Weighted Anderson clusters for the spin-3/2 Heisenberg J₁–J₂–J₃ chain

Each site n ∈ ℤ has a spin Sₙ of length 3/2 (ħ = 1), and

H = Σₙ [Sₙ·Sₙ₊₁ + Sₙ·Sₙ₊₂ + Sₙ·Sₙ₊₃].

Bound the ground-state energy per site, e, by sharing each coupling among its copies in a finite cluster, equally and then optimally.

Gaps come from the printed, rounded bounds.

If the translates of K add up to H, then e is at least K's lowest level. All bounds are verified and rounded outwards. On S₁…S₄, equal shares give

K = (1/3) (S₁·S₂ + S₂·S₃ + S₃·S₄) + (1/2) (S₁·S₃ + S₂·S₄) + S₁·S₄.

For total spin 0, with S₁ + S₂ of length 0, 1, 2 or 3, the matrix is [[−5/2, 5√3/12, 0, 0], [5√3/12, −3, 2√15/15, 0], [0, 2√15/15, −4, √35/20], [0, 0, √35/20, −11/2]]. The lowest sectors of K begin at −5.5604 for total spin 0 (4 multiplets), −5.171 for 1 (9), −4.377 for 2 (11) and −3.121 for 3 (10). So e ≥ −5.561.

The lowest multiplet has ⟨S₁·S₂⟩ = 2.12, ⟨S₂·S₃⟩ = −3.31 and ⟨S₃·S₄⟩ = 2.12. To first order, moving part of a positive coupling to a copy with a higher mean raises the level. Optimizing and rounding gives

K = 0.45 S₁·S₂ + 0.1 S₂·S₃ + 0.45 S₃·S₄ + 0.5 S₁·S₃ + 0.5 S₂·S₄ + S₁·S₄.

The lowest sectors of K begin at −4.293 for total spin 0, −4.432 for 1, −4.447 for 2 and −3.531 for 3. So e ≥ −4.447. This cluster's −4.432 in the table below uses the shares before rounding.

Matrix-product states of bond dimension χ give e ≤ −2.606 (χ = 2), −2.922 (χ = 4), −3.180 (χ = 8), −3.423 (χ = 16), −3.494 (χ = 32) and −3.511 (χ = 48). The table has each cluster's lower bound with equal shares, that level's total spin, and the bound with optimized shares. A gap is the distance to −3.511 as a fraction of |e| ≈ 3.511.

cluster | states | equal shares | total spin | gap | optimized | gap | time
S₁…S₄ | 256 | −5.561 | 0 | 58% | −4.432 | 26% | 0.03 s
S₁…S₅ | 1024 | −4.562 | ½ | 30% | −4.332 | 23% | 0.05 s
S₁…S₆ | 4096 | −4.501 | 0 | 28% | −4.033 | 15% | 0.2 s
S₁…S₇ | 16384 | −4.108 | 3/2 | 17% | −3.785 | 7.8% | 2 s

So −3.785 ≤ e ≤ −3.511. The lower bound comes from the row S₁…S₇, by a separate certificate that is not printed. On S₁…S₆ optimizing gains 0.468. With the rest kept equal, reweighting Sₙ·Sₙ₊₁ alone recovers 96% of the unrounded gain; Sₙ·Sₙ₊₂ alone, 58%; Sₙ·Sₙ₊₃ alone, 6% (separate gains need not add up).

On S₁…S₇, the rounded shares below, listed from left to right, prove e ≥ −3.786. This cluster's −3.785 in the table above uses the shares before rounding. At the optimum, some state of the lowest level gives all copies of a term one mean. The means are uncertified.

term | copies' means at equal shares | new shares | common mean at the optimum | trial state
Sₙ·Sₙ₊₁ | 0.49, −0.29, 1.22, 1.22, −0.29, 0.49 | 0.2, 0.08, 0.22, 0.22, 0.08, 0.2 | 0.518 | 0.568
Sₙ·Sₙ₊₂ | −2.74, −2.07, −0.66, −2.07, −2.74 | 0.09, 0.39, 0.04, 0.39, 0.09 | −2.207 | −2.165
Sₙ·Sₙ₊₃ | −2.15, −2.90, −2.90, −2.15 | 0.43, 0.07, 0.07, 0.43 | −2.096 | −1.914

Periodic rings have the uncertified energies per site −1.8214 for 7 sites (above [−3.785, −3.511]) and −3.0000 for 8 (above).

With coupling J on Sₙ·Sₙ₊₃, the cluster S₁…S₄ has these rounded best shares. The upper bounds use χ ≤ 16.

J | equal-share bound | shares of Sₙ·Sₙ₊₁ | Sₙ·Sₙ₊₂ | e ≥ | e ≤
0.25 | −3.825 | 0.25, 0.375, 0.375 | 0.5, 0.5 | −3.75 | −2.867
0.5 | −4.031 | 0.375, 0.25, 0.375 | 0.5, 0.5 | −3.75 | −2.849
1.5 | −7.271 | 0.46, 0.08, 0.46 | 0.5, 0.5 | −5.971 | −4.339
2 | −9.049 | 0.5, 0, 0.5 | 0.5, 0.5 | −7.5 | −5.664